Spin conditions in density-matrix bounds: the H₇⁻ star at 3 Å, (8e, 7o)

The 7 protons are one at the centre (last) and 6 equally spaced on a circle of radius 3 Å about it. H is the Coulomb Hamiltonian of 8 electrons in all 7 orbitals of STO-6G, taken as natural orbitals of the equal average of the lowest ³B₁u and ¹Ag. This finite model is defined by its integrals in double precision, and its lower bounds say nothing about the continuum.

Orbitals (D2h labels; main atomic weights):
1 (ag): σ; H7 1s 53%, H2/H3/H5/H6 1s 31%
2 (b₂u): σ
3 (b₁u): σ; H1/H4 1s 60%, H2/H3/H5/H6 1s 40%
4 (b₁u): σ*; H2/H3/H5/H6 1s 60%, H1/H4 1s 40%
5 (ag): σ*; H1/H4 1s 70%, H2/H3/H5/H6 1s 30%
6 (b₃g): σ*
7 (ag): σ*; H7 1s 47%, H2/H3/H5/H6 1s 39%

The determinant Φ with occupations |2221100⟩ and unpaired spins up lies at −2.3914 hartree. E is H's lowest triplet eigenvalue, in millihartree (mEh) from there, and −E will be called the correlation energy. How much does each way of imposing the spin tighten the lower bound, and can the bounds order the triplet and the singlet of this H?

Energy bounds are rounded outwards (lower ones down, upper ones up). The gaps and percentages that follow come from the printed numbers.

⟨H⟩ is linear in the one- and two-electron density matrices (the moments), so its minimum under conditions that every state obeys is a lower bound, here certified in interval arithmetic. The minimizing moments are called the optimum. With annihilators a, occupations n = a†a and their total N, ⟨B†B⟩ ≥ 0 for any linear combination B of monomials aa (D), a†a† (Q) or a†a (G). For aaa (T1) or a†aa (T2), the three-electron terms cancel in ⟨B†B + BB†⟩ ≥ 0. T2′ is ⟨B†B + CC†⟩ ≥ 0, where C is of type a†aa and B adds single annihilators to it.

Full CI (151 ³B₁u functions) gives a state Ψ with the leading weights |2111111⟩ 0.138, |2221100⟩ 0.124, |2212001⟩ 0.075, |2010221⟩ 0.062, |2120210⟩ 0.047, |2210120⟩ 0.047 and occupations 1.814, 1.256, 1.235, 0.957, 1.002, 0.931, 0.805. With such a weight, Φ may lie well above the Hartree–Fock determinant, which would make relative gaps look smaller. Another triplet has practically the same energy, so an optimum may resemble a mixture of states more than Ψ. Ψ proves E ≤ −645.22 and is numerically exact, so a lower bound's gap to that is its own slack. The lowest singlet (¹Ag, led by |2222000⟩ 0.139, |2121110⟩ 0.059) is at most −645.41, the lowest quintet (⁵Ag, led by |2110211⟩ 0.193, |2112011⟩ 0.171) is at most −645.7 and the lowest septet (⁷B₁u, led by |2111111⟩ 0.951, |1111112⟩ 0.049) is at most −646.5.

With only ⟨X(N − 8)⟩ = 0, for X = 1 or a†a, every spin is admitted. ⟨X(S_z − 1)⟩ = 0 admits every S ≥ 1. ⟨S²⟩ = 2 on spin-averaged moments admits mixtures, such as 5/6 singlet and 1/6 septet (5/6×0 + 1/6×12 = 2). Those trial states give 5/6×(−645.41) + 1/6×(−646.5) ≈ −645.6, which is close to E. One can also fix ⟨S²⟩ together with any S_z of the triplet. In the top component, S_z = 1, which is Ψ's and has 5 ↑ and 3 ↓ electrons, ⟨S₋S₊⟩ = 2 − 1×2 = 0, so ⟨XS₊⟩ = 0 as well.

Lower bounds on E, with gaps over the correlation energy (– was not run):
imposed | moments | DQG | DQG+T1 | DQG+T1+T2′ | seconds | ⟨S²⟩ at DQG
no spin | 203 | −682.2 (5.7%) | −665.7 (3.2%) | −658.25 (2.0%) | 0.07/0.1/0.7 | 0.31
S², averaged | 203 | −681.6 (5.6%) | −665.6 (3.2%) | −657.99 (2.0%) | 0.1/0.2/0.6 | 2.00
S_z = 1 alone | 493 | −677.5 (5.0%) | −662.21 (2.6%) | – | 0.3/0.6 | 2.28
S², S_z = 0 | 493 | −681.5 (5.6%) | −665.16 (3.1%) | – | 0.2/0.5 | 2.00
S², S_z = 1, S₊ | 493 | −677.3 (5.0%) | −661.97 (2.6%) | −653.81 (1.3%) | 0.3/0.5/2.6 | 2.00

The top component closes 12% of the averaged DQG gap.

With S_z = 1 alone, the DQG optimum breaks ⟨XS₊⟩ = 0 for X = a†₆↓a₆↑.
term of XS₊ | Ψ | that optimum
a†₁↑a†₆↓a₆↑a₁↓ | −0.003 | −0.015
a†₂↑a†₆↓a₆↑a₂↓ | −0.032 | −0.004
a†₃↑a†₆↓a₆↑a₃↓ | 0.012 | 0.006
a†₄↑a†₆↓a₆↑a₄↓ | 0.014 | 0.011
a†₅↑a†₆↓a₆↑a₅↓ | −0.031 | −0.005
n₆↓ − n₆↑n₆↓ | 0.089 | 0.177
a†₆↓a†₇↑a₇↓a₆↑ | −0.049 | −0.016
sum | 0.000 | 0.154

Even in the top component, the DQG optimum violates T1, for example on orbitals 2, 3 [σ] and 4 [σ*]. For B = a₄↑a₃↓a₂↓ (braces are anticommutators), {B†, B} = n₂↓n₃↓n₄↑ + (1−n₂↓)(1−n₃↓)(1−n₄↑) = 1 − n₂↓ − n₃↓ − n₄↑ + n₂↓n₃↓ + n₂↓n₄↑ + n₃↓n₄↑ has the mean 0.292 in Ψ, but −0.073 in that optimum. Alone, this inequality gains next to nothing.

There too, the DQG optimum violates T2, for example on orbitals 1 [σ] and 5, 6, 7 [σ*]. Take B₁ = a†₆↑a₅↓a₁↓ and B₂ = a†₆↑a₇↓a₁↓.
rounded mean of | Ψ | DQG
{B₁†, B₁} = n₁↓n₅↓(1−n₆↑) + (1−n₁↓)(1−n₅↓)n₆↑ = n₆↑ + n₁↓n₅↓ − n₁↓n₆↑ − n₅↓n₆↑ | 0.090 | 0.195
{B₂†, B₂} = n₁↓(1−n₆↑)n₇↓ + (1−n₁↓)n₆↑(1−n₇↓) | 0.034 | −0.013
{B₁†, B₂} = [n₁↓(1−n₆↑) − (1−n₁↓)n₆↑]a†₅↓a₇↓ = (n₁↓ − n₆↑)a†₅↓a₇↓ | −0.016 | −0.084
The last column's −0.013 for B₂ is already impossible, and the cross term makes it worse. For B = B₁ + 2B₂, ⟨B†B + BB†⟩ = 0.195 − 4×0.013 − 4×0.084 = −0.193, against 0.162 in Ψ. Alone, this 2×2 block gains next to nothing.

With averaged moments, the DQG optimum violates T1, for example on orbitals 2, 3 [σ] and 4 [σ*]. For B = a₄↑a₃↑a₂↑, {B†, B} = n₂↑n₃↑n₄↑ + (1−n₂↑)(1−n₃↑)(1−n₄↑) = 1 − n₂↑ − n₃↑ − n₄↑ + n₂↑n₃↑ + n₂↑n₄↑ + n₃↑n₄↑ has the mean 0.230 in the averaged Ψ, but −0.075 in that optimum.

The singlet is bounded with averaged moments and ⟨S²⟩ = 0. With the top component's bounds and the two trial energies, that encloses its height above the triplet.
conditions | singlet ≥ | at least | at most
DQG | −681.8 | −681.8 − (−645.22) = −36.58 | −645.41 − (−677.3) = 31.89
DQG+T1 | −664.88 | −664.88 − (−645.22) = −19.66 | −645.41 − (−661.97) = 16.56
DQG+T1+T2′ | −658.16 | −658.16 − (−645.22) = −12.94 | −645.41 − (−653.81) = 8.40
No rung decides the order.